How a Zeeman field on H polarizes the rest of hydrogen sulfide

Hydrogen sulfide, H₂S, lies in the yz plane, with z pointing from S along the bisector of its two equal bonds. It has S–H = 1.35 Å and ∠HSH = 92°. Ĥ is the Coulomb Hamiltonian of 8 electrons (10 more are frozen) in 6 orbitals: 4a₁² 2b₂² 5a₁² 2b₁² of Hartree–Fock (RHF) in cc-pVDZ, and the 2 virtual combinations closest to the STO-3G space. Its rounded integrals define a finite-basis problem, not the continuum one. Energies are in Eh, with totals counted from E(RHF) = −398.694 Eh. The Fock levels are 4a₁ −0.976 (73% on S), 2b₂ −0.581 (52% on H), 5a₁ −0.495 (79% on S), 2b₁ −0.380 (100% on S), 3b₂ 0.370 (52% on S) and 6a₁ 0.446 (52% on H). Percentages are uncertified weights of orbitals on sets of like atoms and, below, of vectors in excitations i → a of the RHF determinant (only the largest are listed).

ψ is the lowest of 37 ¹A₁ states (in C₂v), with energy E₀. Let O_b be the valence spin S_z on atom b, in Löwdin-orthogonalized projections of the valence STO-3G functions. Adding −εO_a to Ĥ, where a is one of the H atoms, changes ⟨O_b⟩ by εR_b to first order. Bound R_b, first when b is one of the H atoms, 2 bonds away. Bounds are rounded outwards. Widths are taken from the printed bounds; other table entries, intermediate steps and diagnostics use unrounded values.

As an exception, the self-response's ratio to the uncoupled one comes from the printed numbers. Its range is rounded outwards.

R_b = 2⟨f|K⁻¹|g⟩, where K = Ĥ − E₀, and f and g are O_aψ and O_bψ, both triplets. An untimed diagonalization, then verified, supplies ψ and the gap in K ⪰ Δ for each symmetry in which f has a part:
symmetry | states | lowest state | Δ | f consists of | ‖f‖ | ‖g‖ | ⟨f, g⟩
³A₁ | 25 | 61% 2b₂ → 3b₂ | 0.456 | 50% 2b₂ → 3b₂ and 26% 4a₁ → 6a₁ | 0.2763 | 0.2763 | 0.0764
³B₂ | 30 | 85% 5a₁ → 3b₂ | 0.437 | 54% 2b₂ → 6a₁ and 23% 4a₁ → 3b₂ | 0.2714 | 0.2714 | −0.0737

For any x and y, with residuals r = f − Kx and s = g − Ky, J = ⟨f, y⟩ + ⟨x, s⟩ is off by ⟨r|K⁻¹|s⟩. As ‖2K⁻¹ − 1/Δ‖ ≤ 1/Δ, R_b lies in 2J + (⟨r, s⟩ ± ‖r‖‖s‖)/Δ, summed over symmetries (Barnsley–Robinson). With x = y = 0 this is (0.07636 ± 0.2763×0.2763)/0.456 + (−0.07366 ± 0.2714×0.2714)/0.437 ≈ [−0.34, 0.34]. Taking x = f/ω, with f's mean excitation energy ω = 0.519 and 0.539, and y likewise, gives 0.0206 + (0.008080 ± 0.08989×0.08989)/0.456 + (−0.005319 ± 0.07293×0.07293)/0.437 ≈ [−0.004, 0.057]. Later rows make J stationary in larger spaces: the span of O_cψ over all atoms c, or excitations of the determinant. Widths are relative to the uncertified R_b = 0.0244.
x and y | dimension | ms | 2J | centre shift | ± | R_b | relative width | R_a
x = y = 0 | 0 | 1 | 0 | −0.001 | 0.336 | [−0.34, 0.34] | 2790% | [0.00, 0.68]
x ∝ f, y ∝ g | 2 | 1 | 0.0206 | 0.0055 | 0.0299 | [−0.004, 0.057] | 250% | [0.567, 0.628]
span of all O_cψ | 2 | 2 | 0.0206 | 0.0055 | 0.0299 | [−0.004, 0.057] | 250% | [0.567, 0.628]
singles | 6 | 2 | 0.022 | 0.005 | 0.058 | [−0.04, 0.09] | 533% | [0.57, 0.69]
up to doubles | 25 | 2 | 0.021 | 0.007 | 0.054 | [−0.03, 0.09] | 492% | [0.57, 0.69]
up to triples | 49 | 2 | 0.024355 | −0.000004 | 0.000109 | [0.02424, 0.02446] | 0.90% | [0.60089, 0.60112]

The 2 vectors made from the correlated ψ give an interval 2.0 times narrower than the 25 excitations of the determinant.

For all atoms, beside the uncertified sum over uncoupled RHF orbitals:
b | bonds from H | ⟨f, g⟩ | uncoupled | x ∝ f, y ∝ g | span of all O_cψ | up to triples | first of all the trial spaces to fix the sign
H | 0 | 0.1500 | 0.238 | [0.567, 0.628] | [0.567, 0.628] | [0.60089, 0.60112] | x ∝ f, y ∝ g
S | 1 | −0.1527 | −0.239 | [−0.659, −0.588] | [−0.659, −0.588] | [−0.62547, −0.62525] | x ∝ f, y ∝ g
H | 2 | 0.0027 | 4×10⁻⁵ | [−0.004, 0.057] | [−0.004, 0.057] | [0.02424, 0.02446] | up to triples

The signs provably alternate with the number of bonds. By the best bounds on R_a, the self-response is 2.52 to 2.53 times the uncoupled one.